Raising a lower bound with batches of operators: 8 electrons in 6 orbitals of the molecule O=CCCCl

The molecule C₃H₅ClO (SMILES O=CCCCl, with its heavy atoms numbered from the left). Bond lengths in Å: O–C2 1.20; C2–H6 1.11. We keep 8 electrons in 6 atom-centred combinations of RHF/6-31G orbitals, and freeze the other 40. They are 1 = sp(O), 2 = sp(C2→H6), 3 = s(H6), 4 = p(O), 5 = p(C2), 6 = p′(O).

Let a_p and b_p remove an up and a down electron from orbital p, and E_pq = a_p†a_q + b_p†b_q. Then H = Σ h_pq E_pq + ½ Σ (pq|rs) (E_pq E_rs − δ_qr E_ps) is defined by these rounded integrals, with h_pq = h_qp and (pq|rs) = (qp|rs) = (rs|pq). Any others are set to zero. That can drop small repulsion integrals, apart from their mean field, which we add to h. With that and the rounding, this H is only a model of the active space. Energies are in millihartree.
h11 = −4671, h22 = −3266, h33 = −2436, h44 = −4399, h55 = −3083, h66 = −4356, h12 = 34, h13 = −19, h16 = −17, h23 = −382, h24 = −1, h25 = −1, h26 = −123, h45 = −97, h56 = 1
(11|11) = 884, (11|22) = 313, (11|33) = 222, (11|44) = 751, (11|55) = 323, (11|66) = 733, (22|22) = 829, (22|33) = 496, (22|44) = 352, (22|55) = 633, (22|66) = 358, (33|33) = 805, (33|44) = 242, (33|55) = 376, (33|66) = 249, (44|44) = 818, (44|55) = 370, (44|66) = 719, (55|55) = 636, (55|66) = 363, (66|66) = 782
(12|12) = 2, (14|14) = 116, (15|15) = 3, (16|16) = 111, (23|23) = 14, (25|25) = 73, (26|26) = 4, (35|35) = 4, (45|45) = 5, (46|46) = 40, (56|56) = 2
(11|12) = 4, (11|13) = 8, (11|16) = −4, (11|23) = −8, (11|26) = −6, (11|36) = 10, (11|45) = −22, (22|12) = −3, (22|13) = −7, (22|16) = 6, (22|23) = 3, (22|26) = −17, (22|36) = 2, (22|45) = −14, (33|12) = −3, (33|13) = −12, (33|16) = 10, (33|23) = 22, (33|26) = −8, (33|36) = 9, (33|45) = −5, (44|13) = 4, (44|16) = −2, (44|23) = −9, (44|36) = 8, (44|45) = −16, (55|13) = −5, (55|23) = −11, (55|26) = −6, (55|45) = −8, (66|13) = 4, (66|23) = −9, (66|36) = 9, (66|45) = −14
(12|16) = −6, (13|16) = 3, (14|15) = −10, (14|24) = −3, (14|25) = 7, (14|35) = 2, (15|25) = −7, (16|23) = 2, (16|26) = −3, (16|36) = 2, (24|25) = −5, (25|35) = 4, (25|46) = 4, (25|56) = −4, (26|45) = 3

E₀ is the lowest energy of this finite-basis H for 8 electrons with total spin 0. ⟨H⟩ is linear in the moments γ_pq = ⟨E_pq⟩ and Γ(pq|rs) = ⟨E_pq E_rs⟩ − δ_qr γ_ps, the spin-free one- and two-electron reduced density matrices (RDMs). As H is real, we can take the state to be real, with γ_pq = γ_qp and Γ(pq|rs) = Γ(rs|pq) = Γ(qp|sr). Minimizing ⟨H⟩ over all values of the moments that meet a chosen set of necessary conditions is a semidefinite program, and gives a lower bound (the variational 2-RDM method, or bootstrap).

Our operators are the excitations E_pq, the triplet excitations M_pq = √6 b_p†a_q, the singlet pairs S_pq = b_q a_p + b_p a_q, the triplet pairs T_pq = √6 a_q a_p, the hole pairs S† and T†, and c_p = √2 a_p and c†. The square roots only clear fractions. Averaging a state over all directions of its spin leaves γ and Γ unchanged, so we always do so, for trial states too. Then γ and Γ determine the averages of our operators' products.

The N-representability conditions that we impose are:
- Sum rules, two for the number of electrons and one for the total spin: Σ γ_pp = 8, Σ_r Γ(pq|rr) = 7γ_pq and Σ_r Γ(pr|rq) = −2γ_pq.
- Box bounds: 0 ≤ γ_pp ≤ 2, 0 ≤ Γ(pp|qq) ≤ 4, and any other γ is within ±1 and Γ within ±2.
- ⟨A†A⟩ ≥ 0 for each single operator A above.
- The square O†O has ⟨O†O⟩ ≥ 0 for every real combination O of the operators in a chosen basis, so that their moment matrix ⟨A†B⟩ is positive semidefinite. It has a block for each type of operator, and the constant 1 counts as type E. Complete blocks give the P (S, T), Q (S†, T†) and G (E, M) conditions.

This H is small enough to diagonalize, so we do that first. To make a trial state, we take the main kets of the exact lowest state, and optimize and round their amplitudes. This trial state, which we don't normalize, gives an upper bound. In its kets, pq creates the singlet pair a_p†b_q† + a_q†b_p†, and pp creates a_p†b_p†.
ψ = 200|11 23 45 66⟩ + 182|11 23 44 66⟩ + 180|11 22 44 66⟩ + 178|11 22 45 66⟩ + 144|11 33 45 66⟩ + 126|11 33 44 66⟩ + 88|11 23 55 66⟩ + 77|11 22 55 66⟩ + 69|11 33 55 66⟩ − 64|11 22 36 44⟩ + 47|11 26 33 44⟩ − 42|11 22 36 45⟩ + 34|11 26 33 45⟩ − 13|11 22 36 55⟩ + 12|11 25 34 66⟩ + 11|11 22 33 44⟩ + 11|11 26 33 55⟩ − 10|11 44 55 66⟩ + 10|13 22 44 66⟩ + 9|13 22 45 66⟩ − 9|23 44 55 66⟩ − 8|12 33 44 66⟩ − 8|12 33 45 66⟩ − 7|22 44 55 66⟩ − 7|33 44 55 66⟩ + 5|11 22 33 45⟩ − 3|12 33 55 66⟩ + 3|13 22 55 66⟩ − 3|13 44 55 66⟩ − 2|11 23 44 55⟩ − 2|12 44 55 66⟩ + 2|16 22 33 44⟩ + |16 22 33 45⟩
Its energy is U ≈ −19004.198, and its correlation energy, counted from the determinant of its most occupied natural orbitals, is 55. The orbitals hold 2.00, 1.13, 0.93, 1.24, 0.76 and 1.94 electrons. By the gap we mean U minus the lower bound, and by a gain or loss a rise or fall of the lower bound. We also solve with complete blocks beforehand, and use that bound and E₀ to judge our progress and decide when to stop.

We start with these operators in the basis:
Complete blocks: E, S, S†, T
The bound is then −19012.41.

For a large molecule, one solve for each operator is too slow, so here we add batches of up to 5. A candidate is an operator or small group that would give its block a negative eigenvalue at the minimizer, and its square is that of the lowest eigenvector. In each round we shortlist up to 80 candidates, by cheap estimates that use ψ. Choices are made before rounding, and ties or very near ties are broken arbitrarily. Gains, losses and computed bounds follow from the rounded gaps, so a very small gain or loss shows as zero. Moments, matrix entries, weights and other diagnostics are each rounded from unrounded values, so they can disagree in the last digits, or show as zero when small. Numbers are computed in floating point unless they are called proved. Proved bounds are rounded outwards, and the windows between them come from the printed numbers, as do percentages. By the minimizer we mean the optimal moments, taken near their analytic centre if they aren't unique.

If a square averages to −v at the minimizer, forcing it up to zero should raise the bound by about kv²/2, where k is its stiffness. A new operator often gains more than that, since it allows other squares too. One extra solve gives the stiffness of every square: 1/k = gᵀ(∇²Φ)⁻¹g, where g is the gradient of that average with respect to the independent moments, and Φ = −μ Σ log det is the interior-point solver's barrier, summed over the blocks and scalar inequalities, at the central path's point with μ = gap/200.

Candidates can overlap, if they push the minimizer the same way. With C_ij = g_iᵀ(∇²Φ)⁻¹g_j, the overlap of two is C_ij/√(C_ii C_jj), and a batch's joint estimate is the maximum of w·v − wᵀCw/2 over weights w ≥ 0. We fill batches in several ways: by violation per operator, by estimate per operator, by whatever adds most to the joint estimate per operator, and by estimate within each of the two most promising blocks, if that gives a full batch that is new. To offset the factors √6, we divide the violations in blocks M, T and T† by 3 before comparing them. We then solve again for each batch and keep the best. The gains of single candidates and pairs are shown only for comparison, and the pairs are mostly those with the lowest and highest overlaps.

The dual solution is a certificate: it writes ⟨H⟩ as the bound plus nonnegative terms, such as weighted squares. A term's slack is its value in ψ, so the slacks add up to the gap and show where the bound, or ψ, falls short. In a tight certificate, an operator's square can therefore have a large weight only if the operator nearly annihilates ψ. A certificate's split into squares isn't unique, so squares that we quote in different places can come from different splits.

Round 1. The gap is 8.21.
Slack in each block or other part of the certificate, leaving out any that rounds to zero: single operators 0.6, E 4.6, S 0.6, S† 1.8, T 0.6.
Terms with most slack, taking at most one from each block: the square of E52 + 0.91 E43 − 0.86 E53 − 0.53 E42 + … with weight 31 has 1.4; the square of S25† + 0.98 S56† + 0.9 S35† − 0.86 S24† + … with weight 18 has 0.8.
The off-diagonal moments that lower the minimizer's energy most, relative to ψ, are Γ(25|52) = −0.49 (−0.45 in ψ; coefficient 73 in ⟨H⟩, counting every term with this moment), γ26 = 0.226 (0.220 in ψ; coefficient −246 in ⟨H⟩), Γ(25|25) = −0.028 (−0.009 in ψ; coefficient 73 in ⟨H⟩) and Γ(14|41) = −1.241 (−1.236 in ψ; coefficient 116 in ⟨H⟩).
The candidates in any of the batches:
add | lowest eigenvector of the enlarged matrix | eigenvalue −v | eigenvector's square in ψ | k | kv²/2 | gain
M23, M33, M44, M45 | 0.7 M45 − 0.6 M23 − 0.4 M33 − 0.3 M44 | −0.053 | 0.0081 | 1200 | 1.7 | 1.94
T23†, T45† | 0.7 T23† − 0.7 T45† | −0.0071 | 0.0011 | 7200 | 0.18 | 0.24
T25†, T46†, T56† | 0.7 T56† + 0.7 T46† − 0.1 T25† | −0.015 | 0.0005 | 3800 | 0.43 | 0.61
Some pairs of them:
one | other | overlap | gain from both
M23, M33, M44, M45 | T23†, T45† | −0.15 | 2.20
M23, M33, M44, M45 | T25†, T46†, T56† | 0.04 | 2.32
T23†, T45† | T25†, T46†, T56† | −0.16 | 0.82
The batches:
filled by | candidates | sum of estimates | joint estimate | gain
most violated | M23, M33, M44, M45 | 1.7 | 1.7 | 1.94
highest estimates | M23, M33, M44, M45 | 1.7 | 1.7 | 1.94
best joint estimate | M23, M33, M44, M45 | 1.7 | 1.7 | 1.94
block T† only | T25†, T46†, T56†; T23†, T45† | 0.61 | 0.70 | 0.82
We keep M23, M33, M44 and M45. To see why M45 and M44 go together, note that M45|11 23 55 66⟩ = M44|11 23 45 66⟩. These kets have amplitudes 88 and 200 in ψ, so they cancel in M45 − 0.44 M44. Its square averages to 0.0047 in ψ, against 0.38 for M45 alone. The new certificate has M44 in the square of M45 − 0.73 M23 − 0.49 M33 − 0.42 M44, with weight 19, and its cross terms with M44 supply −47 of the coefficient −194 of γ45 in ⟨H⟩.

Round 2. The gap is 6.27.
The candidates in any of the batches:
add | eigenvector | −v | in ψ | k | kv²/2 | gain
M22, M32 | 0.6 M22 + 0.6 M45 + 0.5 M32 − 0.2 M44 + … | −0.010 | 0.0046 | 3700 | 0.19 | 0.25
M54 | 0.6 M45 − 0.6 M44 − 0.4 M23 − 0.3 M54 + … | −0.0078 | 0.0022 | 4200 | 0.13 | 0.20
M62 | 0.8 M45 + 0.4 M62 − 0.4 M44 − 0.1 M33 + … | −0.0044 | 0.0027 | 2900 | 0.03 | 0.06
M63 | 0.5 M63 − 0.5 M23 − 0.5 M33 − 0.5 M45 + … | −0.0057 | 0.0026 | 4500 | 0.07 | 0.20
T13†, T45† | 0.8 T45† + 0.7 T13† | −0.010 | 0.0016 | 1800 | 0.09 | 0.13
T14†, T34† | T14† + 0.05 T34† | −0.0029 | 0.00010 | 58000 | 0.24 | 0.23
T24†, T46† | T46† − 0.2 T24† | −0.0057 | 0.0010 | 13000 | 0.21 | 0.24
T25†, T46†, T56† | 0.7 T56† + 0.7 T46† − 0.1 T25† | −0.015 | 0.0006 | 3100 | 0.35 | 0.38
Some pairs of them:
one | other | overlap | gain from both
M22, M32 | M54 | 0.18 | 0.41
M22, M32 | T25†, T46†, T56† | −0.35 | 0.82
M54 | T25†, T46†, T56† | −0.28 | 0.72
M62 | M63 | 0.43 | 0.26
The batches:
filled by | candidates | sum of estimates | joint estimate | gain
most violated | M54; M63; T13†, T45†; M62 | 0.32 | 0.31 | 0.54
highest estimates | M54; T14†, T34†; T24†, T46† | 0.58 | 0.60 | 0.71
best joint estimate | M54; T25†, T46†, T56†; M62 | 0.51 | 0.69 | 0.88
block T† only | T14†, T34†; T25†, T46†, T56† | 0.59 | 0.58 | 0.70
block M only | M54; M22, M32; M63; M62 | 0.42 | 0.37 | 0.62
We keep M54, M62, T25†, T46† and T56†. The operator M54 + 1.3 M44 puts an electron into the bonding combination of p(C2) and p(O), φ5 + 1.3φ4 (where φ_p is orbital p), which already holds 1.93 electrons. So its square averages to only 0.24 in ψ, against 1.8 for M54 alone. The new certificate has M54 in the square of M45 − 0.69 M44 − 0.66 M23 − 0.28 M54 + …, with weight 37.

Round 3. The gap is 5.39.
The candidates in any of the batches:
add | eigenvector | −v | in ψ | k | kv²/2 | gain
M13 | 0.6 M13 + 0.5 M45 − 0.4 M44 + 0.3 M23 + … | −0.0034 | 0.0015 | 4600 | 0.03 | 0.09
M22, M32 | 0.6 M22 + 0.6 M32 + 0.5 M45 − 0.2 M44 + … | −0.014 | 0.0046 | 3500 | 0.34 | 0.33
M55 | 0.7 M55 + 0.6 M44 − 0.3 M23 − 0.2 M33 + … | −0.0036 | 0.0056 | 2200 | 0.01 | 0.03
M63 | 0.6 M23 − 0.6 M63 + 0.5 M33 + 0.1 M45 + … | −0.0044 | 0.0018 | 8500 | 0.08 | 0.15
T14† | T14† − 0.2 T46† + … | −0.0032 | 0.00017 | 52000 | 0.27 | 0.16
T15† | T15† − 0.07 T56† + 0.06 T46† + … | −0.0025 | 0.00006 | 26000 | 0.08 | 0.12
T23†, T45† | 0.7 T45† − 0.7 T23† + … | −0.010 | 0.0011 | 5500 | 0.28 | 0.34
T24† | 0.8 T46† − 0.4 T56† − 0.4 T24† − 0.03 T25† | −0.0073 | 0.00036 | 17000 | 0.45 | 0.61
T34† | 0.9 T46† + 0.3 T34† − 0.2 T56† − 0.03 T25† | −0.0039 | 0.0032 | 15000 | 0.11 | 0.11
Some pairs of them:
one | other | overlap | gain from both
M55 | M63 | 0.44 | 0.17
T14† | T15† | −0.30 | 0.39
T14† | T23†, T45† | 0.00 | 0.48
T24† | T34† | 0.46 | 0.67
The batches:
filled by | candidates | sum of estimates | joint estimate | gain
most violated | T24†; M22, M32; T23†, T45† | 1.07 | 0.95 | 1.22
highest estimates | T24†; T14†; M22, M32; T34† | 1.17 | 0.83 | 1.23
best joint estimate | T24†; T14†; T15†; T23†, T45† | 1.08 | 1.2 | 1.41
block T† only | T24†; T14†; T23†, T45†; T34† | 1.11 | 0.94 | 1.21
block M only | M22, M32; M63; M13; M55 | 0.46 | 0.39 | 0.63
We keep T14†, T15†, T23†, T24† and T45†. Note that T46†|11 22 36 45⟩ = −T24†|11 23 45 66⟩. These kets have amplitudes −42 and 200 in ψ, so they cancel in T46† − 0.21 T24†. Its square averages to 0.0010 in ψ, against 0.046 for T46† alone. The new certificate has T24† in the square of T46† − 0.4 T24† − 0.39 T56† + 0.13 T14† + …, with weight 144, and its cross terms with T24† supply 44 of the coefficient 68 of γ12 in ⟨H⟩.

Round 4. The gap is 3.98.
Terms with most slack: the square of E52 − 0.85 E34 − 0.69 E24 + 0.62 E43 + … with weight 29 has 0.8; the square of T45† − 0.14 T23† + … with weight 189 has 0.31.
Off the diagonal, the energy is lowered most by Γ(25|52) = −0.471 (−0.451 in ψ; coefficient 73 in ⟨H⟩), γ26 = 0.225 (0.220 in ψ; coefficient −246 in ⟨H⟩), Γ(25|25) = −0.022 (−0.009 in ψ; coefficient 73 in ⟨H⟩) and Γ(14|14) = −0.0152 (−0.0123 in ψ; coefficient 116 in ⟨H⟩).
The candidates in any of the batches:
add | eigenvector | −v | in ψ | k | kv²/2 | gain
M22, M32 | 0.7 M22 + 0.6 M32 + 0.3 M45 + 0.2 M54 + … | −0.0071 | 0.0051 | 4200 | 0.11 | 0.21
M26 | 0.7 M45 + 0.6 M62 − 0.4 M44 + 0.03 M26 + … | −0.0013 | 0.0027 | 38000 | 0.03 | 0.06
M63 | 0.6 M23 − 0.5 M63 + 0.5 M33 − 0.1 M44 + … | −0.0049 | 0.0017 | 11000 | 0.13 | 0.21
M66 | 0.6 M45 + 0.6 M62 − 0.4 M44 − 0.1 M66 + … | −0.0018 | 0.0028 | 30000 | 0.05 | 0.07
T13† | 0.7 T45† + 0.6 T13† + 0.4 T23† + … | −0.0024 | 0.0026 | 5100 | 0.01 | 0.03
T26† | 0.7 T45† − 0.7 T26† − 0.2 T23† + … | −0.011 | 0.0007 | 1700 | 0.10 | 0.16
T34† | 0.7 T46† + 0.6 T14† − 0.4 T56† + 0.1 T34† + … | −0.00080 | 0.00075 | 110000 | 0.04 | 0.09
T35† | 0.6 T56† − 0.6 T46† + 0.4 T24† − 0.1 T35† + … | −0.00049 | 0.0012 | 99000 | 0.01 | 0.04
T36† | 0.8 T23† + 0.6 T36† − 0.2 T45† + … | −0.0016 | 0.0020 | 8300 | 0.01 | 0.02
Some pairs of them:
one | other | overlap | gain from both
M26 | M66 | 0.94 | 0.08
M63 | T36† | 0.47 | 0.21
M66 | T36† | −0.22 | 0.11
T34† | T35† | −0.23 | 0.22
The batches:
filled by | candidates | sum of estimates | joint estimate | gain
most violated | T26†; M63; M22, M32; T13† | 0.35 | 0.35 | 0.59
highest estimates | M63; T26†; M22, M32; M66 | 0.39 | 0.39 | 0.60
best joint estimate | M63; T26†; M66; T34†; T35† | 0.33 | 0.39 | 0.67
block M only | M63; M22, M32; M66; M26 | 0.32 | 0.28 | 0.50
block T† only | T26†; T34†; T13†; T35†; T36† | 0.17 | 0.17 | 0.57
We keep M63, M66, T26†, T34† and T35†.

Round 5. The gap is 3.31.
Slack by part: E 1.95, M 0.23, S 0.07, S† 0.60, T† 0.46.
The candidates in any of the batches:
add | eigenvector | −v | in ψ | k | kv²/2 | gain
M13 | 0.6 M13 + 0.4 M23 + 0.4 M45 + 0.4 M33 + … | −0.0020 | 0.0015 | 11000 | 0.02 | 0.05
M22, M32 | 0.6 M22 + 0.5 M32 + 0.4 M63 + 0.3 M45 + … | −0.0063 | 0.0053 | 3200 | 0.06 | 0.14
M36 | 0.6 M45 + 0.4 M23 + 0.4 M62 + 0.04 M36 + … | −0.00052 | 0.0020 | 63000 | 0.01 | 0.02
M55 | 0.6 M63 − 0.5 M55 − 0.4 M23 − 0.4 M33 + … | −0.0027 | 0.0013 | 7100 | 0.03 | 0.05
T13† | 0.8 T45† + 0.5 T13† + 0.3 T23† + 0.1 T26† + … | −0.0011 | 0.0024 | 5500 | <0.01 | 0.01
T36† | 0.7 T36† + 0.6 T45† − 0.5 T26† − 0.08 T23† + … | −0.0084 | 0.00069 | 4100 | 0.14 | 0.19
Some pairs of them:
one | other | overlap | gain from both
M13 | M22, M32 | −0.16 | 0.22
M13 | M36 | 0.12 | 0.07
M22, M32 | M55 | 0.29 | 0.16
M36 | M55 | 0.28 | 0.06
The batches:
filled by | candidates | sum of estimates | joint estimate | gain
most violated | T36†; M22, M32; M55; M13 | 0.25 | 0.25 | 0.42
highest estimates | T36†; M22, M32; M55; M13 | 0.25 | 0.25 | 0.42
best joint estimate | T36†; M22, M32; M13; T13† | 0.22 | 0.26 | 0.40
block M only | M22, M32; M55; M13; M36 | 0.12 | 0.11 | 0.28
We keep M13, M22, M32, M55 and T36†. The sum M44 + M55 is √6 times the spin-lowering operator of p(O) and p(C2) together, whose spins largely cancel: its square averages to 0.008 in ψ, against 1.9 for M55 alone. The new certificate has M55 in the square of M23 + 0.93 M33 − 0.53 M63 − 0.39 M32 + 0.27 M55 + 0.2 M44 + …, with weight 47, and its cross terms with M55 supply −15 of the coefficient −22 of Γ(23|55) in ⟨H⟩.

With 24 operators added, the bound is −19007.086 and the gap is 2.888. We stop here, because little is left to gain in this way.

To judge what completing one block would gain, we can add up kv²/2 over the negative eigenvectors that it would have at the last minimizer:
block | lowest eigenvalue | Σ kv²/2 | gain
M | −0.0033 | 0.056 | 0.196
T† | −0.0033 | 0.012 | 0.180
Completing every block, which gives all of P, Q and G, would leave a gap of 2.550. Adding the T1 and T2 conditions as well, ⟨O†O + OO†⟩ ≥ 0 for every cubic O, would leave 0.352.

The sum-of-squares certificate for the conditions that we chose, rounded to rational numbers and verified in exact arithmetic, proves E₀ ≥ −19007.086. These are some of its main squares:
weight | operator | slack
157 | E33 − 0.43 E44 + 0.43 E23 − 0.76 + … | 0.14
130 | E22 − 0.66 E44 + 0.65 E55 − 0.62 + … | 0.20
116 | S33† + 0.77 S23† − 0.33 S36† + 0.16 S26† + … | 0.14
63 | M23 + 0.93 M33 − 0.38 M63 + 0.32 M44 + … | 0.17
37 | S23 − 0.71 S33 − 0.54 S22 + 0.25 S26 + … | 0.08
31 | E52 − 0.84 E34 − 0.69 E24 − 0.59 E53 + … | 0.70
Note that E22|11 23 45 66⟩ = E44|11 23 45 66⟩. So this ket of ψ is annihilated by E22 − E44. Its square averages to 0.68 in ψ, against 1.7 for E22 alone.

With the trial state, we have proved −19007.086 ≤ E₀ ≤ −19004.198, a window of 2.888, or 5.3% of ψ's correlation energy. Our earlier diagonalization gave E₀ ≈ −19004.536, so the lower bound is off by 2.550 and the upper by 0.338.